Casimir inequalities for the spin-½ Heisenberg chain of bow ties

Each cell n ∈ ℤ has spins aₙ, bₙ, cₙ, dₙ and fₙ of length ½ (ħ = 1), and

H = Σₙ [4 (aₙ·cₙ + bₙ·cₙ + cₙ·dₙ + cₙ·fₙ) + 2 (aₙ·bₙ + dₙ·fₙ) + 3 (dₙ·aₙ₊₁ + fₙ·bₙ₊₁)].

Bound the ground-state energy per cell, e, in exact rationals by adding angular momenta.

Bounds and percentage ranges are rounded outwards (lower ends down, upper ends up), but a fraction's decimal after ≈ is rounded to the nearest. The gap and percentages come from the printed bounds.

Averaged over n, let x = ⟨aₙ·cₙ + bₙ·cₙ + cₙ·dₙ + cₙ·fₙ⟩/4, y = ⟨aₙ·bₙ + dₙ·fₙ⟩/2 and z = ⟨dₙ·aₙ₊₁ + fₙ·bₙ₊₁⟩/2, so that e = 16x + 4y + 6z. A block here is two groups of spins, with one coupling inside each and one between them. The pairs in a group of total length A add up to [A(A + 1) − Σs(s + 1)]/2, and groups of lengths A ≥ B have a scalar product in [−B(A + 1), AB]. A block's lowest level, averaged over its images under the lattice's symmetries, is a linear inequality on the means, and a linear program combines these.

Single bonds give x ≥ −3/4, y ≥ −3/4 and z ≥ −3/4, so e ≥ −12 − 3 − 9/2 = −39/2 = −19.5.

Blocks of three spins:
- c₁·(a₁ + b₁) ≥ −½×(1 + 1), so x ≥ −1/2 (the last optimum had −3/4).
- (a₁ + b₁ + c₁)² ≥ 3/4 (spin ½ or more) puts its three pairs' sum at or above (3/4 − 3×3/4)/2, so 2x + y ≥ −3/4 (was −9/4).
- d₁·(c₁ + a₂) ≥ −½×(1 + 1), so x + z ≥ −1 (was −3/2).
Then e = 2x + 4(2x + y) + 6(x + z) ≥ −1 − 3 − 6 = −10. An optimal point is x = −1/2, y = 1/4, z = −1/2.

Blocks of four spins:
- c₁·(a₁ + b₁ + d₁) ≥ −½×(3/2 + 1), so x ≥ −5/12 (was −1/2).
Then e = 2x + 4(2x + y) + 6(x + z) ≥ −5/6 − 3 − 6 = −59/6 ≈ −9.8333. An optimal point is x = −5/12, y = 1/12, z = −7/12.

Blocks of five spins:
- c₁·(a₁ + b₁ + d₁ + f₁) ≥ −½×(2 + 1), so x ≥ −3/8 (was −5/12).
Then e = 2x + 4(2x + y) + 6(x + z) ≥ −3/4 − 3 − 6 = −39/4 = −9.75. An optimal point is x = −3/8, y = 0, z = −5/8. Such blocks of six gain nothing in x, y and z alone.

Bring in the uncoupled p = ⟨cₙ·aₙ₊₁ + cₙ·bₙ₊₁ + dₙ·cₙ₊₁ + fₙ·cₙ₊₁⟩/4, which must cancel in the end:
- (c₁ + d₁ + a₂)² ≥ 3/4 (spin ½ or more) puts its three pairs' sum at or above (3/4 − 3×3/4)/2, so x + z + p ≥ −3/4.
- With a₂ + b₂ of length 0 or 1, −2 c₁·(a₂ + b₂) + a₂·b₂ is at least 0 − 3/4 = −3/4 or −1 + 1/4 = −3/4, so y − 4p ≥ −3/4.
Then e = 5x + (5/2)(2x + y) + 6(x + z + p) + (3/2)(y − 4p) ≥ −15/8 − 15/8 − 9/2 − 9/8 = −75/8 = −9.375. An optimal point is x = −3/8, y = 0, z = −9/16, p = 3/16.

Bring in the uncoupled q = ⟨aₙ·fₙ + bₙ·dₙ⟩/2 and r = ⟨aₙ·dₙ + bₙ·fₙ⟩/2, which must cancel in the end:
- With a₁ + b₁ + d₁ + f₁ of length 0, 1 or 2, 4 c₁·(a₁ + b₁ + d₁ + f₁) + a₁·b₁ + a₁·d₁ + a₁·f₁ + b₁·d₁ + b₁·f₁ + d₁·f₁ is at least 0 − 3/2 = −3/2, −4 − 1/2 = −9/2 or −6 + 3/2 = −9/2, so 8x + y + q + r ≥ −9/4.
- With a₁ + b₁ of length 0 or 1, −2 d₁·(a₁ + b₁) + a₁·b₁ is at least 0 − 3/4 = −3/4 or −1 + 1/4 = −3/4, so y − 2q − 2r ≥ −3/4.
Then e = (2x + y) + (8x + y + q + r) + 6(x + z + p) + (3/2)(y − 4p) + (1/2)(y − 2q − 2r) ≥ −3/4 − 9/4 − 9/2 − 9/8 − 3/8 = −9. An optimal point is x = −3/10, y = −3/20, z = −3/5, p = 3/20, q = 3/40, r = 9/40.

All two-group blocks of up to six among seven consecutive spins (ordered a₁, b₁, c₁, d₁, f₁, a₂, …), with 12 unknowns, give e ≥ −125/14 ≈ −8.9286 from 6 inequalities, a separate certificate that is not printed. The uncoupled p, q and r were picked with hindsight, by trying subsets of the means in this program's certificate.

From above, take products of blocks in which two groups at full length are coupled to their least total spin. The projection theorem gives the moments, and a bond between blocks has their product. Periods of 1 and 2 cells were searched.
- Single spins, repeated every two cells: point a₁, b₁, d₁, f₁, c₂ up and c₁, a₂, b₂, d₂, f₂ down. Then x = −1/4, y = 1/4 and z = −1/4, so e ≤ −9/2 = −4.5.
- Pairs, repeated every two cells: couple b₁ with c₁ to a singlet, so that ⟨b₁·c₁⟩ = −3/4; likewise d₁ with a₂; likewise f₁ with b₂; likewise c₂ with f₂; likewise d₂ with a₃. Then x = (−2×3/4 + 6×0)/8 = −3/16, y = 0 and z = (−3×3/4 + 0)/4 = −9/16, so e ≤ −51/8 = −6.375.
- Up to five spins, repeated every two cells: couple c₁ with f₁ to a singlet, so that ⟨c₁·f₁⟩ = −3/4; likewise d₁ with a₂; likewise b₂ with c₂; couple d₂ + b₃ (spin 1) with f₂ + a₃ (spin 1) to a singlet, so that, for example, ⟨d₂·f₂⟩ = −1/2. Then x = (6×0 − 2×3/4)/8 = −3/16, y = (−2×1/2 + 2×0)/4 = −1/4 and z = (−3/4 − 2×1/2 + 0)/4 = −7/16, so e ≤ −53/8 = −6.625.

Numerically, weighted clusters of 13 spins certify e ≥ −8.156 (0.5 s for the best cluster tried), and a matrix-product state of bond dimension 32 certifies e ≤ −7.991 (1 s). The gap between the rational bounds −125/14 (from all two-group blocks) and −53/8 is 2.30, about 29% of |e| ≈ 7.991. By the numerical bounds, the rational lower bound's own error is 33 to 41% of that gap.

The matrix-product state has x = −0.3002, y = 0.0566, z = −0.5692, p = 0.1634, q = 0.1099 and r = 0.1099 (uncertified). Its excess over −9 is the sum of each inequality's slack times its multiplier:

inequality | slack | multiplier | product
2x + y ≥ −3/4 | 0.2062 | 1 | 0.2062
8x + y + q + r ≥ −9/4 | 0.1248 | 1 | 0.1248
x + z + p ≥ −3/4 | 0.0440 | 6 | 0.2640
y − 4p ≥ −3/4 | 0.1530 | 3/2 | 0.2295
y − 2q − 2r ≥ −3/4 | 0.3670 | 1/2 | 0.1835

These products, from the rounded means, add up to 1.0080.

With coupling J on the z bonds, e = 16x + 4y + 2Jz. Leaving out the uncoupled pairs, the inequalities above give:

J | optimal x, y, z | e ≥
0 to 4 | −3/8, 0, −5/8 | −6 − (5/4)J
4 to 16 | −1/4, −1/4, −3/4 | −5 − (3/2)J